Searching for the best lower bound from a fixed number of operators: 5 electrons in 4 orbitals of HC≡C···F···CH₂OH with F 1.74 Å from C2 and 1.74 Å from C5

The reacting complex HC≡C···F···CH₂OH, with F 1.74 Å from C2 and 1.74 Å from C5, in a straight line. We keep 5 electrons in 4 localized ROHF/6-31G orbitals of the doublet, and freeze the other 34. Filled in the mean field: 1 = σ(F–C5), 2 = p(F). Half filled: 3 = sp(C2). Empty: 4 = σ*(F–C5).

Let a_p and b_p remove an up and a down electron from orbital p, and E_pq = a_p†a_q + b_p†b_q. Then H = Σ h_pq E_pq + ½ Σ (pq|rs) (E_pq E_rs − δ_qr E_ps) is defined by these rounded integrals, with h_pq = h_qp and (pq|rs) = (qp|rs) = (rs|pq). Any others are set to zero. That can drop small repulsion integrals. With that and the rounding, this H is only a model of the active space. Energies are in millihartree.
h11 = −3040, h22 = −3207, h33 = −1844, h44 = −1882, h12 = −2, h13 = −111, h14 = −629, h23 = −2, h24 = 7, h34 = −125
(11|11) = 661, (11|22) = 676, (11|33) = 393, (11|44) = 515, (22|22) = 890, (22|33) = 374, (22|44) = 487, (33|33) = 534, (33|44) = 308, (44|44) = 553
(12|12) = 33, (13|13) = 68, (14|14) = 148, (23|23) = 9, (24|24) = 15, (34|34) = 72
(11|13) = 62, (11|14) = 158, (11|24) = −2, (11|34) = 24, (22|13) = 68, (22|14) = 218, (22|24) = −3, (22|34) = 45, (33|13) = −81, (33|14) = 32, (33|34) = 95, (44|13) = 82, (44|14) = 24, (44|34) = −60
(12|23) = 5, (12|24) = 20, (13|14) = 13, (13|34) = −47, (14|34) = 55

E₀ is the lowest energy of this finite-basis H for N↑ = 3 up and N↓ = 2 down electrons. Write u_p = a_p†a_p and d_p = b_p†b_p for the occupations. ⟨H⟩ is linear in the moments, the expectation values of normal-ordered products, which make up the reduced density matrices (RDMs). As H is real, we can take the state to be real, so that a product and its adjoint have the same moment. Minimizing ⟨H⟩ over all values of the moments that meet a chosen set of necessary conditions is a semidefinite program, and gives a lower bound (the variational 2-RDM method, or bootstrap).

The N-representability conditions that we impose are:
- Sum rules: ⟨(N↑ − 3)X⟩ = ⟨(N↓ − 2)X⟩ = 0, where X is 1, a_p†a_q or b_p†b_q.
- Box bounds: a product of occupations has a moment between 0 and 1, and any other moment is within ±0.5.
- ⟨A†A⟩ ≥ 0 for each single operator A that is a product of one or two creators or annihilators.
- The square O†O has ⟨O†O⟩ ≥ 0 for every real combination O of the operators in a chosen basis, so that their moment matrix ⟨A†B⟩ is positive semidefinite. It has a block for each way of changing N↑ and N↓: a†a (with b†b and 1), a†b, b†a, aa, ba, bb, a†a†, a†b†, b†b†, a, b, a† and b†. Complete blocks give the P (pair), Q (hole pair) and G (particle–hole) conditions.

This H is small enough to diagonalize, so we do that first. To make a trial state, we take the main kets of the exact lowest state, and optimize and round their amplitudes. This trial state, which we don't normalize, gives an upper bound. In its kets, pq creates the singlet pair a_p†b_q† + a_q†b_p†, pp creates a_p†b_p†, and a lone p creates a_p†.
ψ = 200|11 22 3⟩ − 26|22 44 3⟩ + 22|13 22 4⟩ − 18|11 22 4⟩ + 12|22 44 1⟩ + 5|14 22 3⟩ + 3|22 33 4⟩ − 2|11 44 3⟩
Its energy is U ≈ −8722.376, and its correlation energy, counted from its first ket, is 30. The orbitals hold 1.94, 2.00, 0.99 and 0.07 electrons. By the gap we mean U minus the lower bound, and by a gain or loss a rise or fall of the lower bound. We also solve with complete blocks beforehand, and use that bound and E₀ to judge our progress and decide when to stop.

We start with the operators that act only within orbitals {1, 4}:
Block a†a: 1, u1, a1†a4, a4†a1, u4, d1, b1†b4, b4†b1, d4
Block a†b: a1†b1, a1†b4, a4†b1, a4†b4
Block b†a: b1†a1, b1†a4, b4†a1, b4†a4
Block aa: a4a1
Block ba: b1a1, b4a1, b1a4, b4a4
Block bb: b4b1
Block a†a†: a1†a4†
Block a†b†: a1†b1†, a1†b4†, a4†b1†, a4†b4†
Block b†b†: b1†b4†
Block a: a1, a4
Block b: b1, b4
Block a†: a1†, a4†
Block b†: b1†, b4†
The bound is then −11259.

We may add 15 operators, and want the smallest gap. We first choose them greedily. At each step we look for single operators or small groups that would rule out the current minimizer, and shortlist them, mainly by cheap estimates that use ψ. We try each candidate by solving again, and keep the one that raises the bound most per operator. Those that we show or work through are picked afterwards: the winner, and a sample that favours large gains and violations. Choices are made before rounding, and ties or very near ties are broken arbitrarily. Gains, losses and computed bounds follow from the rounded gaps, so a very small gain or loss shows as zero. Moments, matrix entries, weights and other diagnostics are each rounded from unrounded values, so they can disagree in the last digits, or show as zero when small. Numbers are computed in floating point unless they are called proved. Proved bounds are rounded outwards, and the windows between them come from the printed numbers, as do percentages. By the minimizer we mean the optimal moments, taken near their analytic centre if they aren't unique.

The dual solution is a certificate: it writes ⟨H⟩ as the bound plus nonnegative terms, such as weighted squares. A term's slack is its value in ψ, so the slacks add up to the gap and show where the bound, or ψ, falls short. In a tight certificate, an operator's square can therefore have a large weight only if the operator nearly annihilates ψ. A certificate's split into squares isn't unique, so squares that we quote in different places can come from different splits. In tables, O combines the new operators, and perhaps some already in the basis, so that its square has a negative average at the minimizer.

Step 1. The gap is 2537. We try 52 candidates, and show 7.
Terms with most slack, taking at most one from each block: 254(0.5 − ⟨d3a1†a3⟩) has 126; 218(0.5 − ⟨u3b1†b3⟩) has 109.
The off-diagonal moments that lower the minimizer's energy most, relative to ψ, are ⟨u2b1†b4⟩ = −0.5 (0.04 in ψ; coefficient 436 in ⟨H⟩, counting every term with this moment), ⟨d2b1†b4⟩ = −0.5 (0.04 in ψ; coefficient 396 in ⟨H⟩), ⟨d2a1†a4⟩ = −0.5 (−0.08 in ψ; coefficient 436 in ⟨H⟩) and ⟨u2a1†a4⟩ = −0.5 (−0.08 in ψ; coefficient 396 in ⟨H⟩).
add | O | ⟨O†O⟩ | in ψ | gain
a1†a3, b1†b3 | a1†a3 + a1†a4 + b1†b3 | −3.0 | 0.08 | 432
a3†a1 | a3†a1 + u4 | −1.0 | 0.04 | 174
u3, b1†b3 | a1†a4 + b1†b3 − 0.6 u3 | −1.8 | 0.49 | 638
a4†a3 | b1†b4 − d4 + 0.7 a4†a3 | −0.89 | 0.43 | 203
d2 | d2 + 0.9 a1†a4 + 0.9 b1†b4 − 0.6 | −1.6 | 0.16 | 305
a3†b3 | a1†b1 − a3†b3 | −1.0 | 0.04 | 227
b4a3, b3a4 | b4a1 + b4a3 + b3a4 | −3.0 | 0.02 | 511
We keep u3 and b1†b3. To see why u3 and the constant go together, note that u3|11 22 3⟩ = |11 22 3⟩. So this ket of ψ is annihilated by u3 − 1. Its square averages to 0.023 in ψ, against 1.0 for u3 alone. The new certificate has u3 in the square of b1†b4 − 0.89 u3 + 0.85 b1†b3 + 1.67 + …, with weight 197.

Step 2. The gap is 1899. We try 51 candidates, and show 14.
(a) The minimizer has ⟨d3b1†b4⟩ = 0.5 (0.00 in ψ; coefficient 158 in ⟨H⟩), ⟨d3⟩ = 0.00, ⟨d1d3⟩ = 0 and ⟨d3d4⟩ = 0. For O = b1†b3 + b4†b3,
⟨O†O⟩ = [⟨d3⟩ − ⟨d1d3⟩] + [⟨d3⟩ − ⟨d3d4⟩] − 2⟨d3b1†b4⟩ = 0.00 + 0.00 − 1.00 = −1.00, against 0.02 in ψ.
Adding b4†b3 would constrain ⟨d3b1†b4⟩, ⟨u4b3†b4⟩, ⟨u3b3†b4⟩, ⟨a1†b3†b4a4⟩ and 2 more, whose box-bound terms have slack 119 + 99 + 57 + 55 + 69 = 399. It gains 344.
(b) The minimizer has ⟨a1†b1†b3a3⟩ = −0.5 (0.00 in ψ; coefficient 136 in ⟨H⟩), ⟨u1⟩ = 0.99 and ⟨u1u3⟩ = 0.99. For O = a3†a1 + b1†b3,
⟨O†O⟩ = [⟨u1⟩ − ⟨u1u3⟩] + [⟨d3⟩ − ⟨d1d3⟩] + 2⟨a1†b1†b3a3⟩ = 0.00 + 0.00 − 1.00 = −1.00, against 0.03 in ψ.
Adding a3†a1 would constrain ⟨a1†b1†b3a3⟩, ⟨d4a1†a3⟩, ⟨u1a3†a4⟩, ⟨d1a1†a3⟩ and 4 more, whose box-bound terms have slack 68 + 36 + 20 + 16 + 50 = 190. It gains 240.
Gains from other candidates: a1†a3 → 249; d2 → 301; b2†b4 → 7; d3 → 301; b3†b4 → 268; a3†b3 → 222; a3†b3 and a3†b4 → 501; a3†b4 → 221; b1a3 → 90; b3a3 → 224; a1†b3† → 71; a3†b3† → 220.
We keep b4†b3, which moves an electron from sp(C2) to σ*(F–C5). The new certificate has b4†b3 in the square of b4†b3 − 0.54 u4 + 0.53 b1†b3 + 0.28 a1†a4 + …, with weight 195, and its cross terms with b4†b3 supply all of the coefficient 110 of ⟨a1†b3†b4a4⟩ in ⟨H⟩.

Step 3. The gap is 1555. We try 52 candidates, and show 9.
Slack in each block or other part of the certificate, leaving out any that rounds to zero: box bounds 1498, single operators 3, a†a 50, a†b 2, a†b† 2.
Terms with most slack: 310(0.5 − ⟨d3a1†a4⟩) has 155; 254(0.5 − ⟨d3a1†a3⟩) has 126.
(a) The minimizer has ⟨u1a3†a4⟩ = 0.5 (−0.09 in ψ; coefficient 22 in ⟨H⟩), ⟨d4a1†a3⟩ = −0.5 (−0.01 in ψ; coefficient 164 in ⟨H⟩), ⟨u3⟩ = 0.63 (0.98 in ψ), ⟨u4⟩ = 0.37, ⟨d4⟩ = 0.01, ⟨u1u3⟩ = 0.63, ⟨u1u4⟩ = 0.37, ⟨a3†a4⟩ = 0 and ⟨d4a1†a4⟩ = 0.00. For O = a1†a3 + 0.7 a1†a4 + 0.7 d4,
⟨O†O⟩ = [⟨u3⟩ − ⟨u1u3⟩] + 0.49[⟨u4⟩ − ⟨u1u4⟩] + 0.49⟨d4⟩ + 1.4[⟨a3†a4⟩ − ⟨u1a3†a4⟩] + 1.4⟨d4a1†a3⟩ + 0.98⟨d4a1†a4⟩ = 0.00 + 0.00 + 0.00 − 0.70 − 0.70 + 0.00 = −1.40, against 0.03 in ψ.
Adding a1†a3 would constrain ⟨a1†b3†b1a3⟩, ⟨a1†b3†b4a3⟩, ⟨d4a1†a3⟩, ⟨u1a3†a4⟩ and 5 more, whose box-bound terms have slack 69 + 46 + 36 + 20 + 66 = 237. It gains 295.
(b) The minimizer has ⟨d4a3†a4⟩ = 0.5 (0.00 in ψ; coefficient −120 in ⟨H⟩), ⟨u4a1†a3⟩ = −0.5 (−0.01 in ψ; coefficient 54 in ⟨H⟩) and ⟨u3u4⟩ = 0.00. For O = a3†a4 − 0.9 a1†a4 − 0.9 d4,
⟨O†O⟩ = [⟨u4⟩ − ⟨u3u4⟩] + 0.81[⟨u4⟩ − ⟨u1u4⟩] + 0.81⟨d4⟩ + 1.8⟨u4a1†a3⟩ − 1.8⟨d4a3†a4⟩ + 1.62⟨d4a1†a4⟩ = 0.37 + 0.00 + 0.01 − 0.90 − 0.90 + 0.00 = −1.42, against 0.03 in ψ.
Adding a3†a4 would constrain ⟨d4a3†a4⟩, ⟨a3†b3†b4a4⟩, ⟨a3†b4†b1a4⟩, ⟨a3†b1†b4a4⟩ and 4 more, whose box-bound terms have slack 95 + 72 + 55 + 49 + 89 = 360. It gains 341.
Gains from other candidates: a3†a1 → 224; b2†b4 → 7; b3†b4 → 60; a3†b3 → 192; b3a3 → 183; b4a3 → 220; a3†b3† → 208.
We keep a3†a4, which moves an electron from σ*(F–C5) to sp(C2). Since a3†a4 takes an electron from the nearly empty σ*(F–C5), it nearly annihilates ψ, and its square averages to only 0.023 there. The new certificate has a3†a4 in the square of u3 − 0.86 d4 + 0.84 a3†a4 + 0.33 b1†b4 + …, with weight 197, and its cross terms with a3†a4 supply all of the coefficient 110 of ⟨a3†b4†b1a4⟩ in ⟨H⟩.

Steps 4 to 14, showing only what we keep:
step | gap | add | O | ⟨O†O⟩ | in ψ | gain
4 | 1214 | d2 | a1†a4 + b1†b4 + 0.8 d2 | −1.1 | 0.61 | 340
5 | 874 | a1†a3 | a1†a3 + b1†b4 | −1.0 | 0.03 | 377
6 | 497 | b3†b4 | a1†a3 − b3†b4 | −1.0 | 0.05 | 137
7 | 360 | b3†b1 | a1†a3 − 0.9 a3†a4 + 0.7 b3†b1 | −0.77 | 0.38 | 97
8 | 263.4 | a2†b2† | a2†b2† + a4†b1† | −1.0 | <0.01 | 87.4
9 | 176.0 | a2†b2 | a2†b2 − a4†b4 | −1.0 | <0.01 | 84.5
10 | 91.5 | a3†b3† | a2†b2† + 0.9 a3†b3† | −0.85 | 0.009 | 19.8
11 | 71.7 | a4†a3 | b1†b4 − 0.9 b1†b3 + 0.4 a4†a3 | −0.16 | 0.069 | 14.2
12 | 57.5 | a3†b3 | a2†b2 − a3†b3 | −1.0 | 0.01 | 9.9
13 | 47.6 | a2†a4 | a2†a4 + 0.7 u3 − 0.7 d2 | −1.4 | 0.01 | 8.9
14 | 38.7 | b2†b4 | b2†b4 + 0.7 u3 − 0.7 d1 | −1.4 | 0.01 | 7.0

With 15 operators added, the bound is −8754.1 and the gap is 31.7.

Later choices can make earlier ones redundant, so we next try swaps. We take out each of the added operators in turn, try up to 20 likely others in its place, and list the best of them. For up to seven rounds we make the best swap, unless it gains very little. After the first round, a table may show only the best swap and a random sample of the others.

Swap 1. The gap is 31.7.
Slack by part: box bounds 26.0, a†a 3.0, a†b 2.4, ba 0.1, a†b† 0.2.
Terms with most slack: 10(0.5 + ⟨a2†b2†b1a3⟩) has 5; 10(0.5 + ⟨a1†b3†b2a2⟩) has 5; 10(0.5 + ⟨a1†b2†b3a2⟩) has 5.
take out | gap without it | put in | gap then
a1†a3 | 291.7 | a3†a1 | 35.6
a2†a4 | 40.6 | a3†b1 | 33.8
u3 | 527 | u2 | 31.7
a3†a4 | 105.3 | b4a3 | 57.8
a4†a3 | 44.5 | a3†b1† | 32.9
b1†b3 | 109.0 | a3†b1† | 41.1
d2 | 426 | d3 | 31.7
b2†b4 | 38.7 | a3†b1 | 31.8
b3†b1 | 33.9 | a3†b1 | 26.72
b3†b4 | 48.2 | a1†b3 | 29.91
b4†b3 | 51.4 | a4†b3 | 41.8
a2†b2 | 110.8 | b2†a2 | 41.4
a3†b3 | 41.6 | b2†b1 | 34.5
a2†b2† | 128.4 | b2a2 | 80.7
a3†b3† | 53.2 | a3†a1 | 39.0
Without b3†b1, the minimizer has ⟨a2†b1†b2a3⟩ = −0.5 (0.00 in ψ; coefficient 10 in ⟨H⟩), ⟨d1⟩ = 0.95, ⟨d2⟩ = 1.00, ⟨u2d2⟩ = 0.99 and ⟨u3d1⟩ = 0.94. For O = a2†b2 − a3†b1,
⟨O†O⟩ = [⟨d2⟩ − ⟨u2d2⟩] + [⟨d1⟩ − ⟨u3d1⟩] + 2⟨a2†b1†b2a3⟩ = 0.01 + 0.01 − 1.00 = −0.98, against 0.01 in ψ.
We swap b3†b1 for a3†b1.

Swap 2. The gap is 26.72.
take out | gap without it | put in | gap then
a1†a3 | 276.5 | a3†a1 | 34.0
a2†a4 | 35.7 | a4†a2 | 29.26
u3 | 353 | u2 | 26.72
a3†a4 | 60.9 | a3†b4 | 41.6
b2†b4 | 33.7 | b4†b2 | 27.54
b3†b4 | 43.2 | a1†b3 | 24.05
Without b3†b4, the minimizer has ⟨a1†b2†b3a2⟩ = −0.5 (0.00 in ψ; coefficient 10 in ⟨H⟩), ⟨d2⟩ = 0.94, ⟨d3⟩ = 0.13, ⟨u1d3⟩ = 0.13 and ⟨u2d2⟩ = 0.93. For O = a1†b3 − a2†b2,
⟨O†O⟩ = [⟨d3⟩ − ⟨u1d3⟩] + [⟨d2⟩ − ⟨u2d2⟩] + 2⟨a1†b2†b3a2⟩ = 0.00 + 0.01 − 1.00 = −0.99, against less than 0.01 in ψ.
We swap b3†b4 for a1†b3.

Swap 3. The gap is 24.05.
take out | gap without it | put in | gap then
a1†a3 | 130.7 | a3†a1 | 37.2
a2†a4 | 33.0 | a4†a2 | 27.03
a3†a4 | 79.3 | a3†b4 | 46.6
a4†a3 | 48.3 | a3†b4 | 21.73
a2†b2 | 113.6 | b2†a2 | 50.8
Without a4†a3, the minimizer has ⟨a3†b1†b4a4⟩ = −0.42 (−0.06 in ψ; coefficient 110 in ⟨H⟩), ⟨d1⟩ = 0.95, ⟨d4⟩ = 0.03, ⟨u3d4⟩ = 0.03 and ⟨u4d1⟩ = 0.21. For O = a3†b4 − 0.5 a4†b1,
⟨O†O⟩ = [⟨d4⟩ − ⟨u3d4⟩] + 0.25[⟨d1⟩ − ⟨u4d1⟩] + ⟨a3†b1†b4a4⟩ = 0.00 + 0.19 − 0.42 = −0.23, against 0.18 in ψ.
We swap a4†a3 for a3†b4.

Swap 4. The gap is 21.73.
Terms with most slack: 10(0.5 + ⟨a2†b2†b1a3⟩) has 5; 10(0.5 + ⟨a1†b3†b2a2⟩) has 5; the square of a2†b2 + 0.42 a3†b4 − 0.38 a3†b3 − 0.19 a4†b1 + … with weight 182 has 3.4.
take out | gap without it | put in | gap then
a1†a3 | 98.1 | a1†b3† | 18.17
b1†b3 | 94.9 | b3†b1 | 37.3
a1†b3 | 34.6 | a1†b3† | 27.17
a3†b3 | 143.2 | a4†a3 | 56.9
a3†b3† | 31.2 | a1†b3† | 26.17
Without a1†a3, the minimizer has ⟨a1†b3†b2a2⟩ = −0.5 (0.00 in ψ; coefficient 10 in ⟨H⟩), ⟨u1⟩ = 0.98, ⟨u2⟩ = 0.99, ⟨d2⟩ = 0.96, ⟨d3⟩ = 0.04, ⟨u1d3⟩ = 0.04 and ⟨u2d2⟩ = 0.95. For O = a1†b3† + a2†b2†,
⟨O†O⟩ = [1 − ⟨u1⟩ − ⟨d3⟩ + ⟨u1d3⟩] + [1 − ⟨u2⟩ − ⟨d2⟩ + ⟨u2d2⟩] + 2⟨a1†b3†b2a2⟩ = 0.02 + 0.00 − 1.00 = −0.98, against 0.02 in ψ.
We swap a1†a3 for a1†b3†.

Swap 5. The gap is 18.17.
Slack by part: box bounds 11.0, single operators 0.1, a†a 2.9, a†b 3.8, a†b† 0.4.
Off the diagonal, the energy is lowered most by ⟨a1†a4⟩ = −0.071 (−0.084 in ψ; coefficient −1258 in ⟨H⟩), ⟨u2b1†b4⟩ = 0.020 (0.040 in ψ; coefficient 436 in ⟨H⟩), ⟨b1†b3⟩ = 0.03 (−0.01 in ψ; coefficient −222 in ⟨H⟩) and ⟨a3†a4⟩ = −0.056 (−0.087 in ψ; coefficient −250 in ⟨H⟩).
take out | gap without it | put in | gap then
a2†a4 | 27.05 | a4†a2 | 20.87
u3 | 328 | u2 | 18.17
a3†a4 | 144.0 | a4†a3 | 70.8
b1†b3 | 85.5 | b3†b1 | 36.5
d2 | 261.4 | d3 | 18.17
b2†b4 | 25.12 | b4†b2 | 18.98
b4†b3 | 156.5 | b3†b4 | 45.5
a1†b3 | 30.5 | a3†b1† | 24.01
a2†b2 | 106.8 | b2†a2 | 42.0
a3†b1 | 43.4 | a1†a3 | 22.55
a3†b3 | 257.5 | a1†a3 | 138.1
a3†b4 | 87.1 | a1†a3 | 42.9
a1†b3† | 98.1 | a1†a3 | 21.73
a2†b2† | 119.9 | b2a2 | 73.6
a3†b3† | 102.6 | a1†a3 | 26.17
These swaps would gain very little, if anything, so we stop.

A greedy search favours the blocks that it has already opened. So for each block that lacks more than 4 operators at the start, we also try filling it first, and using the others only once it stops gaining. In both stages we undo any last steps that gain little per operator. These are the operators picked, with the gap after each:
Block a†a first: a3†a4, d2 and b4†b3 → 1524; u2 → 1174; a1†a3 → 865; b1†b3 → 497; b3†b4 → 360; b3†b1 → 263.4; a1†a2, a2†a3, b2†b1 and b2†b3 → 202.5; a2†a1 → 163.3; b2†b4 → 118.4; a2†a4 → 78.4.
Block a†b first: a3†b1 and a3†b3 → 1972; a3†b4 → 1556; a4†b3 → 1218; a1†b3 → 800; a2†b2 → 693; a2†b1, a2†b4 and a3†b2 → 565; a1†b2 → 466; a2†b3 → 424; a4†b2 → 390; d2 → 273.7; u2 → 156.6; b1†b3 → 83.4.
Block b†a first: b3†a4 → 2334; b3†a3 → 2118; b1†a3 → 1941; b3†a1 → 1774; b2†a2 → 1668; b4†a3 → 1570; b2†a1, b2†a4 and b3†a2 → 1352; b2†a3 → 1292; b1†a2 → 1231; b4†a2 → 1188; a3†b3† → 926; u2 → 709; a1†a3 → 568.
Block aa first: a4a3 → 2504; a3a1 → 2434; a1†b3†, a3†b1†, a3†b3† and a3†b4† → 1189; a4†b3† → 774; d2 → 606; b4†b3 → 482; a2†b2† → 376; a2†b2 → 293.0; a3†a4 → 222.0; u2 → 117.6; b3†b4 → 57.1; a3†b1 → 47.4.
Block ba first: b4a3 and b3a4 → 2026; b3a3 → 1690; b3a1 → 1330; b1a3 → 959; b2a2 → 882; b2a1, b1a2, b4a2 and b2a4 → 792; b3a2 → 761; b2a3 → 731; u2 → 565; b1†b3 → 390; d2 → 271.5.
Block bb first: b3b1 and b4b3 → 2372; b3b2 → 2370; b2b1 → 2313; u2 → 2008; b4†b3 → 1726; a3†a4 → 1377; d2 → 1136; a1†a3 → 828; b1†b3 → 491; b3†b4 → 358; b3†b1 → 261.2; a2†b2† → 173.9; a2†b2 → 89.3; a3†b3† → 69.2.
Block a†a† first: a1†a2†, a2†a3† and a2†a4† → 2383; a3†a4 → 2057; b4†b3 → 1691; d2 → 1341; a1†a3 → 1096; u2 → 864; b1†b3 → 496; b3†b4 → 359; b3†b1 → 262.4; a2†b2† → 174.6; a2†b2 → 89.0; a3†b3† → 69.6; a4†a3 → 55.3.
Block a†b† first: a1†b3†, a3†b1†, a3†b3† and a3†b4† → 1308; a4†b3† → 880; a2†b2† → 773; a1†b2†, a2†b1†, a2†b4† and a4†b2† → 632; a2†b3† → 588; a3†b2† → 552; b4†b3 → 433; a3†a4 → 287.9; u2 → 169.4.
Block b†b† first: b1†b3† and b3†b4† → 2386; b1†b2† → 2384; b2†b3† → 2343; a1†b3†, a3†b1†, a3†b3† and a3†b4† → 1234; a4†b3† → 792; d2 → 661; u2 → 542; a3†a4 → 432; b4†b3 → 289.2; a2†b2† → 182.3; a2†b2 → 95.7.
We also try a beam search, with a tighter shortlist. It extends each basis by only its most promising candidates, and keeps the best four such bases of each size, counting those with equal gaps as one. It picks these, with the gap after each: b4†b3 → 2233; a3†a4 → 1878; d2 → 1524; u2 → 1174; b1†b3 → 874; a3†a1 → 528; a3†b3 → 338; a2†b2 → 241.6; a2†b2† → 153.7; a3†b4 → 79.8; a1†b3 → 57.3; a3†b3† → 47.9; a2†a4 → 39.0; a1†b3† → 30.7; b2†b4 → 23.77.

We can also work downwards, by completing blocks and then repeatedly dropping the new operators that the certificate needs least, until few enough are left:
blocks completed | new operators | gap with them all | left after pruning | gap
a†a | 24 | 3.44 | a1†a2, a1†a3, a2†a4, a3†a1, u3, a3†a4, a4†a3, b1†b2, b1†b3, b2†b1, b3†b1, d3, b3†b4, b4†b2, b4†b3 | 81.8
all | 100 | 0.063 | a4†a3, b1†b3, d3, b3†b4, a1†b3, a2†b1, a2†b4, a3†b1, a3†b3, a3†b4, a4†b3, a1†b3†, a2†b1†, a3†b1†, a3†b3† | 378

The best choice that we kept is a2†a4, u3, a3†a4, b1†b3, d2, b2†b4, b4†b3, a1†b3, a2†b2, a3†b1, a3†b3, a3†b4, a1†b3†, a2†b2† and a3†b3†, with a gap of 18.17 against the greedy 31.7. It has 11 operators in common with the greedy choice.

Completing every block, which gives all of P, Q and G, would leave a gap of 0.063. Adding the T1 and T2 conditions as well, ⟨O†O + OO†⟩ ≥ 0 for every cubic O, would leave 0.063.

The sum-of-squares certificate for the conditions that we chose, rounded to rational numbers and verified in exact arithmetic, proves E₀ ≥ −8740.55. These are some of its main squares:
weight | operator | slack
481 | a1†b4 − 0.21 a1†b1 + 0.17 a4†b4 + 0.15 a1†b3 + … | 0.002
380 | a3†b4 − 0.43 a3†b3 + 0.35 a4†b4 − 0.18 a1†b3 + … | 0.4
318 | b1†b4 − 0.71 u4 − 0.69 u3 + 0.91 + … | 1.1
237 | d2 + 0.81 d1 + 0.66 d4 − 1.53 + … | 0.9
183 | a3†b3† − 0.82 a1†b3† − 0.64 a1†b4† + 0.35 a1†b1† + … | 0.3
158 | a1†a4 − 0.49 b1†b3 + 0.41 u3 − 0.34 d1 + … | 0.3
Since a3†b4 takes an electron from the nearly empty σ*(F–C5), it nearly annihilates ψ, and its square averages to only 0.0034 there.
Note that d2|11 22 3⟩ = |11 22 3⟩. So this ket of ψ is annihilated by d2 − 1. Its square averages to less than 0.001 in ψ, against 1.0 for d2 alone.
Note that d1|11 22 3⟩ = u3|11 22 3⟩. So this ket of ψ is annihilated by d1 − u3. Its square averages to 0.025 in ψ, against 1.0 for d1 alone.

With the trial state, we have proved −8740.55 ≤ E₀ ≤ −8722.37, a window of 18.18, or 61% of ψ's correlation energy. Our earlier diagonalization gave E₀ ≈ −8722.44, so the lower bound is off by 18.11 and the upper by 0.07.